Proving the ground-state spin of a seven-site cluster with 13 bonds as a site energy varies

The seven sites have one orbital each, and the 13 bonds are 1–2–…–7, 1–4, 2–5, 2–6, 2–7, 4–6, 4–7 and 5–7. The Hamiltonian is H = −t Σ hᵢⱼ + U Σ nᵢ↑nᵢ↓, where hᵢⱼ = Σσ (c†ᵢσ cⱼσ + h.c.) hops along a bond. Here t = −1 and U = 8, so energies are in units of |t|.

Let H(λ) be this Hamiltonian with the energy of sites 5, 6 and 7 raised by λ. E(S) is the finite model's lowest energy with seven electrons and total spin S. Which spin is lowest at each point of 1.5 ≤ λ ≤ 6?

Lower bounds are rounded down, intervals where the spin is proved are rounded inwards, and those that contain a crossing outwards. Percentages come from the printed intervals.

Values on a grid prove nothing in between, but each E is a minimum of functions linear in λ, and so is concave. It therefore lies above the chord through any two lower bounds, between their points, and below the straight line ⟨H(λ)⟩ of any one trial state, whose slope is that state's occupation of the shifted sites. The lower bounds below come from verified Cholesky factorizations (the numbers of multiplets are 784 for S = 1/2 and 392 for S = 3/2; 2.3 s in all), and the lines from the lowest state at each point, rounded upwards.

λ | E(1/2) ≥ | line above E(1/2) | E(3/2) ≥ | line above E(3/2) | other spins ≥
1.5 | 1.6925 | −2.7869 + 2.9864λ | 1.7649 | −2.5548 + 2.8799λ | 2.3441
2.1 | 3.4798 | −2.7591 + 2.971λ | 3.4838 | −2.4993 + 2.8492λ | 4.0386
2.5 | 4.6658 | −2.732 + 2.9592λ | 4.6189 | −2.4452 + 2.8257λ | 5.1524
4 | 8.9072 | −1.5845 + 2.623λ | 8.7766 | −2.0626 + 2.7099λ | 9.1875
5 | 11.4717 | −1.0503 + 2.5045λ | 11.4350 | −1.5785 + 2.6028λ | 11.7296
5.35 | 12.3408 | −0.8302 + 2.4619λ | 12.3384 | −1.3542 + 2.5594λ | 12.5898
5.5 | 12.7087 | −0.7323 + 2.4439λ | 12.7209 | −1.2491 + 2.5401λ | 12.9540
6 | 13.9159 | −0.3975 + 2.3856λ | 13.9743 | −0.8634 + 2.473λ | 14.1491

The lines above E(3/2) from λ = 2.5 and 4 meet at λ ≈ 3.30397, at a height of 6.8908. The nearest rival chord, under E(1/2), is at 6.9391 there and clears both ends too, so S = 3/2 on that whole interval. Between λ = 2.1 and 2.5, the chord under E(3/2) minus the line −2.7591 + 2.971λ above E(1/2) goes from 0.0038 to −0.0495, which gives S = 1/2 from 2.1 up to 2.128. Between λ = 5.35 and 5.5, the chord under E(1/2) minus the line −1.3542 + 2.5594λ above E(3/2) goes from 0.00221 to −0.0138, which gives S = 3/2 from 5.35 up to 5.370. The points were chosen one at a time, each near the middle of a long stretch that was still open. Using every interval's chords and the lines from its two ends, they decide this much:

point added | proved | share of the range left open
1.5 and 6 | S = 1/2 on (1.5, 1.76) and (5.83, 6) | 90%
4 | S = 1/2 on (1.5, 1.89) and (5.73, 6); S = 3/2 on (3.27, 4.63) | 55%
2.5 | S = 1/2 on (1.5, 2.05) and (5.73, 6); S = 3/2 on (2.19, 4.63) | 28%
5 | S = 1/2 on (1.5, 2.05) and (5.63, 6); S = 3/2 on (2.19, 5.22) | 12%
5.5 | S = 1/2 on (1.5, 2.05) and (5.41, 6); S = 3/2 on (2.19, 5.3) | 5.6%
2.1 | S = 1/2 on (1.5, 2.12) and (5.41, 6); S = 3/2 on (2.14, 5.3) | 2.9%
5.35 | S = 1/2 on (1.5, 2.128) and (5.38, 6); S = 3/2 on (2.137, 5.37) | 0.42%

The doublet and the quartet cross somewhere in 2.128 ≤ λ ≤ 2.137. At λ = 2.1 their lines' slopes are 2.971 and 2.8492, so raising λ favours the quartet. The quartet and the doublet cross somewhere in 5.370 ≤ λ ≤ 5.380. At λ = 5.35 their lines' slopes are 2.5594 and 2.4619, so raising λ favours the doublet.